Local-energy lower bounds in the singlet M = 0⁻ sector of charges −1, −1, +2 with masses 1, 1, 0.5 in a plane

Particles 1, 2 and 3 have charges −1, −1, +2 and masses 1, 1, 0.5, and move in a continuous plane, with 1/r potentials. The first two are identical, with spin ½. With ħ = 1,
H = p₁²/2 + p₂²/2 + p₃² − 2/r₁ − 2/r₂ + 1/r₁₂,
where r₁ and r₂ are measured from particle 3 and p₃ = −p₁ − p₂.
The singlet M = 0⁻ sector has angular momentum 0, odd parity under reflection and symmetry in the positions of 1 and 2. It has no s orbitals, so its continuum starts at E∞ = −0.29629629…, the 2p energy of the pair (1, 3), whose reduced mass is 1/3. Bound the bottom E₁ of its spectrum from below without knowing any higher level, with gaps relative to the binding energy B = E∞ − E₁.

Bounds and the final range are rounded outwards (lower ends down, upper ends up). Gaps come from the printed numbers.

Barta's inequality. Every function of the sector is A times a function of r₁, r₂, r₁₂, with A = x₁y₂ − y₁x₂. Exchange symmetry forces a node on r₁ = r₂. Take φ = N exp(−S) with N = A(r₂² − r₁²), which needn't be normalizable. Writing ψ = φf gives ⟨H⟩ = ∫ |φ|² Σᵢ|∇ᵢf|²/(2mᵢ) + ⟨Hφ/φ⟩, so E₁ is at least the infimum of the local energy Hφ/φ = V + Σᵢ(ΔᵢS − |∇ᵢS|² + 2∇ᵢS·∇ᵢN/N)/(2mᵢ), as the kinetic energy annihilates N. The poles of the potential V cancel if S's slope in each distance is exactly that pair's reduced mass times its attraction, divided by ½ (in a plane) plus the order of N's zero where that pair meets, here (1/3) × 2/1.5 and −0.5 × 1/2.5. That gives S₀ = (4/9)r₁ + (4/9)r₂ − 0.2r₁₂ and, with θᵢ the angle at particle i,
Hφ/φ = −427/675 + (4/45) cos θ₁ + (4/45) cos θ₂ − (32/81) cos θ₃ + (8/3 + (16/9) cos θ₃)/(r₁ + r₂),
whose last term is positive and vanishes far out. The rest is least on a straight line, since a stationary triangle would need all three cosines' coefficients to share a strict sign. With particle 1, 2 or 3 in the middle it is −2081/2025, −2081/2025 or −121/2025, so E₁ ≥ −2081/2025. Dropping the repulsion and p₃² gives −272/225, which is worse. From above, 142 Hylleraas terms give E₁ ≤ −0.3400345, which sets the scale B ≈ 0.04374.

Cubic corrections. Take S = S₀ + P/(ℓ² + r₁² + r₂²) with ℓ = 20, where the cubic P leaves those slopes unchanged wherever two particles meet. Hφ/φ is concave in P, so the best P solves a convex problem. Its terms were dropped one at a time, always the one least missed on a sample of triangles. The table admits them in the reverse order, and gives the best bound so far:
term added | E₁ ≥ | gap/B
(r₁³ + r₂³) | −0.62 | 6.4
(r₁ + r₂)(r₁r₂ − r₁₂²) | −0.545 | 4.7
r₁₂² | −0.493 | 3.5
r₁₂³ | −0.471 | 3.0
[r₁r₂(r₁ + r₂ − r₁₂) + r₁₂(r₁² + r₂²)/2] | −0.4385 | 2.3
(r₁² + r₂²) | −0.4303 | 2.1
With all the terms, ℓ = 3 gives −0.485, ℓ = 7 gives −0.452, ℓ = 40 gives −0.473 and ℓ = 90 gives −0.54.

Certificates. Clearing denominators turns Hφ/φ − E into a polynomial of degree 12, and its Bernstein coefficients are checked to be nonnegative on boxes of size and shape that cover all triangles, however large. With P's coefficients rounded, which can cost a little,
P = −0.46(r₁³ + r₂³) proves E₁ ≥ −0.62;
P = −0.27(r₁³ + r₂³) − 0.15(r₁ + r₂)(r₁r₂ − r₁₂²) proves E₁ ≥ −0.546;
P = 2.8r₁₂² − 0.4(r₁³ + r₂³) − 0.2r₁₂³ − 0.32(r₁ + r₂)(r₁r₂ − r₁₂²) + 0.3[r₁r₂(r₁ + r₂ − r₁₂) + r₁₂(r₁² + r₂²)/2] proves E₁ ≥ −0.442. On a few triangles, the local energy of S₀ compares as follows with that for the last P, whose three parts use the unrounded slopes:
r₁, r₂, r₁₂ | Hφ/φ for S₀ | S's three slopes | V | terms linear in S | quadratic term | Hφ/φ
7, 14, 14 | −0.483 | 0.388, 0.205, 0.0423 | −0.3571 | 0.3078 | −0.3423 | −0.3916
7, 14, 21 | −0.017 | 0.450, 0.277, 0.0211 | −0.380952 | 0.241336 | −0.185584 | −0.325200
7, 35, 28 | −0.922 | 0.427, −0.00342, 0.133 | −0.307 | 0.321 | −0.232 | −0.218
7, 35, 42 | −0.039 | 0.509, 0.0760, 0.0529 | −0.3190 | 0.2775 | −0.3536 | −0.3951
21, 28, 35 | −0.454 | 0.271, 0.105, 0.148 | −0.138 | 0.004 | −0.185 | −0.319
28, 35, 7 | −0.957 | 0.279, 0.138, −0.0757 | 0.014 | 0.030 | −0.239 | −0.195

What holds the cubic bound down at ℓ = 20. The dual optimum (uncertified) is a distribution over the triangles where Hφ/φ is least, here with r₁ ≤ r₂. Each row merges nearby triangles and shows the heaviest:
weight | r₁, r₂, r₁₂
33% | 14.1, 42.4, 53.9
32% | 4.98, 5.28, 0.30 (flat)
25% | infinitely large, as ≈ 0 : 1.00 : 1.00 (flat)
10% | ≈ 0, 11.3, 11.3 (flat)
< 1% | all others

Higher degrees. Take S = S₀ + P/(ℓ² + r₁² + r₂²)ⁿ, with P of degree 2n + 1 and ℓ from a coarse scan:
n | coefficients | ℓ | E₁ ≥ | gap/B | seconds
1 | 6 | 20 | −0.4303 | 2.1 | 0.4
2 | 23 | 30 | −0.34339 | 0.077 | 2
3 | 55 | 20 | −0.34036 | 0.0074 | 9
4 | 106 | 20 | −0.3400916 | 0.0013 | 40
So −0.3400916 ≤ E₁ ≤ −0.3400345. The binding energy lies between 0.0437382 and 0.0437954.